Rydberg blockade on a triangulated polyhedron with 11 vertices, at detuning Δ = 1

Among 11 atoms, the blockaded pairs are the path 1–2–…–11, 1–4, 1–6, 2–4, 2–6, 2–7, 2–11, 3–9, 3–11, 4–6, 4–9, 5–8, 5–9, 6–8, 7–11, 8–10, 8–11, 9–11. No such pair may be doubly excited. In units of half the Rabi frequency, H = −Σ σˣᵢ − Δk on the allowed configurations, where k counts excited atoms and Δ = 1. Bound the lowest energy E₀.

Bounds, including those on Hψ/ψ, ⟨k⟩ and the cliques' levels, are rounded outwards (lower ones down, upper ones up). Widths come from the printed bounds.

Keeping the blockade only inside the cliques {1,2,4,6}, {3}, {5}, {7}, {8,9,10,11} enlarges the space, which can only lower the energy. Each clique is then a superatom whose drive grows as √size, with lowest level −(1 + √(1 + 4×4))/2 > −2.562 and −(1 + √(1 + 4×1))/2 > −1.619, so E₀ ≥ −2×2.562 − 3×1.619 = −9.981.

Off-diagonal elements are ≤ 0, so E₀ ≥ min Hψ/ψ for any ψ > 0 (Barta). The N(k) configurations with k excitations leave at most F(k) atoms free to be excited. Take ψ = 0.94ᵏ. Then Hψ/ψ (last column) is lowest for an excited set that leaves the most free:
k | N | such a set | its free atoms | F | −k/0.94 − k − 0.94F ≥
0 | 1 | {} | {1…11} | 11 | −10.34
1 | 11 | {1} | {3,5,7…11} | 7 | −8.65
2 | 28 | {1,3} | {5,7,8,10} | 4 | −7.89
3 | 16 | {1,3,5} | {7,10} | 2 | −8.08
4 | 5 | {1,3,5,7} | {10} | 1 | −9.2
5 | 1 | {1,3,5,7,10} | {} | 0 | −10.32
So this ψ gives E₀ ≥ −10.34. From above, ψ = 2.2ᵏ weights the rows by N×4.84ᵏ ≈ 1, 53.2, 656, 1814, 2744, 2656. The unrounded weights give ⟨k⟩ ≥ 3.920, so E₀ ≤ −(1 + 2/2.2)⟨k⟩ ≤ −7.48.

Now let ψ be any function of k. Barta gives E₀ ≥ −8.48 if every ratio r(k) = ψ(k+1)/ψ(k) has F(k)r(k) ≤ 8.48 − k − k/r(k−1). Rounding each down:
  r(0) = 8.48/11 → 0.77
  r(1) = (8.48 − 1 − 1/0.77)/7 → 0.883
  r(2) = (8.48 − 2 − 2/0.883)/4 → 1.053
  r(3) = (8.48 − 3 − 3/1.053)/2 → 1.315
  r(4) = (8.48 − 4 − 4/1.315)/1 → 1.438
and finally 8.48 − 5 − 5/1.438 ≈ 0.0029 ≥ 0. This is a tridiagonal eigenproblem with squared off-diagonals (k+1)F(k) = 11, 14, 12, 8, 5. Rayleigh's upper bound replaces F(k) by its mean (k+1)N(k+1)/N(k), giving 11, 2²×28/11 ≈ 10.2, 3²×16/28 ≈ 5.14, 4²×5/16 ≈ 5.00, 5²×1/5 ≈ 5.00.

Or each excited atom brings its own factor:
atoms | neighbours | factor | true occupation ≈
1, 10 | 1: {2,4,6} | 1.37 | 0.71
3, 5, 7 | 3: {2,4,9,11} | 1.37 | 0.70
2, 4, 6, 8, 9, 11 | 2: {1,3,4,6,7,11} | 0.3 | 0.002
Of the 62 configurations, none is worse than the first of these three:
  {2,8} excited, none free: −2 − 2/0.3 ≥ −8.667
  none excited, all free: −5×1.37 − 6×0.3 ≥ −8.650
  {1,3,5,7,10} excited, none free: −5 − 5/1.37 ≥ −8.650
So E₀ ≥ −8.667, against −10.34 with one factor.

Barta's and Rayleigh's bounds, each optimized separately, with parameters counted after symmetry and widths relative to the 3.12869 that driving provably gains below −5:
  ψ(k), from the two tridiagonal eigenvalues (5 parameters): [−8.4786, −7.5588], 29%
  a factor per excited atom (3 parameters): [−8.6513, −8.1258], 17%
  × a function of k (7 parameters): [−8.1664, −8.1281], 1.2%
  × a factor per free atom (9 parameters): [−8.1400, −8.1285], 0.37%
  × second-neighbour pair factors (13 parameters): [−8.12952, −8.12869], 0.027%
  eigenvector (all 62 configurations): [−8.12870, −8.12869]

Eigenvectors also give E₀ ≥ −7.2855 at Δ = 0.75 and −9.0424 at 1.25. By concavity in Δ, the ground state's ⟨k⟩ lies between 4(8.12869 − 7.2855) = 3.37276 and 4(9.0424 − 8.12869) = 3.65484.